Certified bond orders and charges of a seven-site piece of the triangular lattice in the Hubbard model

The sites, with one orbital each, lie on a triangular grid:

 1   2   3   4
   5       6   7

The nine nearest-neighbour bonds are 1–2–3–4, 6–7, 1–5, 2–5, 3–6, 4–6 and 4–7. The Hamiltonian is H = −Σ tᵢⱼhᵢⱼ + U Σ nᵢ↑nᵢ↓, where hᵢⱼ = Σσ (c†ᵢσ cⱼσ + h.c.) hops along a bond. The hopping tᵢⱼ is 2 on 4–6, and 1 on the other bonds, with U = 3.

Consider the lowest state of this finite lattice model with six electrons and total spin S = Sᶻ = 0, or the equal mixture if there are several. We bound its expectation values of 12 local operators X, such as h₄₆, n₃, n₁↑n₁↓ and S₁·S₅. A bond's order is ⟨hᵢⱼ⟩/2.

Bounds are rounded outwards (lower ones down, upper ones up, after a tiny safety margin that can shift even round values). Ratios and percentages come from the printed numbers.

The one-electron levels are −3.299, −2.081, −0.200, 0.832, 1, 1.748 and 2, so six free electrons close a shell below a gap of 1.032. Site by site, the frontier orbitals are (0.31, −0.24, −0.66, 0.06, 0.31, 0.06, 0.56) at −0.200 and (0.26, −0.47, −0.12, 0.29, 0.26, 0.29, −0.69) at 0.832. A Lanczos vector of spin 0 over 1225 determinants shows that the lowest singlet has ⟨H⟩ ≤ −8.0745, against −7.2883 for the best determinant found, a correlation energy of 0.7862. So that singlet's ⟨X⟩ lies between the least and greatest values over all moments that obey its ceiling on ⟨H⟩, make ⟨A†B⟩ a positive semidefinite matrix, and have ⟨A†Z⟩ = 0 for Z = Σnᵢ − 6 and the total Sᶻ and S⁺. They are also invariant under spin rotations and the four permutations of the sites that preserve H. A and B run over 1, cᵢσ, nᵢ, nᵢ↑nᵢ↓, cᵢ↑cᵢ↓ and the spins Sᵢ and the families below, together with adjoints, spin-rotated images and i ↔ j.

level | added | moments | ⟨H⟩ ≥ | room under the ceiling | room/correlation energy | seconds for all X
1 | nᵢ↓cᵢ↑ on the 7 sites | 126 | −8.5872 | 0.5127 | 65% | 1.2
2 | Sᶻᵢcⱼ↑ + S⁻ᵢcⱼ↓ on the 9 bonds; Sᶻᵢcₖ↑ + S⁻ᵢcₖ↓ on the 5 pairs i, k two bonds apart | 348 | −8.1488 | 0.0743 | 9.5% | 3.9
3 | c†ⱼ↓cᵢ↑cᵢ↓ on the 9 bonds; nᵢcⱼ↑ on the 9 bonds; c†c and cc on all 21 pairs (the D, Q and G conditions) | 913 | −8.0884 | 0.0139 | 1.8% | 26
4 | stationarity conditions, ⟨[H, A†B]⟩ = 0, true of any eigenstate, for A and B of the form cᵢ↑ or nᵢ↓cᵢ↑ | 913 | −8.0862 | 0.0117 | 1.5% | 26

Each end of each interval on ⟨X⟩ has its own verified certificate.

X | free electrons | level 1 | level 2 | level 3 | level 4 | symmetry-averaged trial state
h₁₂ | 0.998 | [0.32, 1.37] | [0.58, 1.04] | [0.695, 0.899] | [0.753, 0.848] | 0.797
h₁₅ | 1.549 | [0.16, 1.86] | [1.06, 1.65] | [1.326, 1.541] | [1.396, 1.466] | 1.450
h₂₃ | 1.221 | [0.09, 1.68] | [0.88, 1.44] | [1.077, 1.313] | [1.149, 1.237] | 1.205
h₃₄ | 0.708 | [0.15, 1.16] | [0.52, 0.87] | [0.622, 0.768] | [0.669, 0.720] | 0.693
h₄₆ | 1.456 | [0.86, 1.83] | [1.32, 1.64] | [1.420, 1.557] | [1.469, 1.513] | 1.492
h₄₆ − h₃₄ | 0.748 | [−0.07, 1.52] | [0.52, 1.05] | [0.682, 0.906] | [0.762, 0.832] | 0.799
n₃ | 1.230 | [0.42, 1.36] | [0.81, 1.18] | [0.924, 1.079] | [0.977, 1.024] | 1.005
n₄ | 0.728 | [0.54, 1.03] | [0.690, 0.845] | [0.7372, 0.8045] | [0.7608, 0.7833] | 0.7709
n₁↑n₁↓ | 0.150 | [0.005, 0.194] | [0.041, 0.124] | [0.0634, 0.0993] | [0.0787, 0.0851] | 0.0814
n₃↑n₃↓ | 0.378 | [−0.01, 0.40] | [0.073, 0.270] | [0.1252, 0.2129] | [0.1569, 0.1788] | 0.1709
S₁·S₅ | −0.225 | [−0.71, 0.71] | [−0.52, −0.23] | [−0.449, −0.342] | [−0.417, −0.370] | −0.398
S₃·S₄ | −0.047 | [−0.63, 0.63] | [−0.121, −0.012] | [−0.0750, −0.0390] | [−0.0650, −0.0476] | −0.0545

Level 2 proves that ⟨h₄₆⟩ > ⟨h₃₄⟩, that the interaction lowers ⟨n₁↑n₁↓⟩ and that the interaction lowers ⟨S₁·S₅⟩. Subtracting level 4's intervals of h₄₆ and h₃₄ would give [0.749, 0.844], 1.36 times as wide as bounding the difference itself. Stationarity narrows the intervals by 52% for S₃·S₄ up to 82% for n₁↑n₁↓.

A worse trial state raises the ceiling. At level 3 the interval for h₃₄ then grows like this:

ceiling raised by | room | interval | width/√room
0 | 0.0139 | [0.622, 0.768] | 1.2
0.01 | 0.0239 | [0.599, 0.790] | 1.2
0.04 | 0.0539 | [0.549, 0.836] | 1.2
0.2 | 0.2139 | [0.394, 0.972] | 1.2

From the first row to the third, the width goes as the room to the power 0.50, near the ½ expected if the least energy at fixed ⟨X⟩ is quadratic in ⟨X⟩.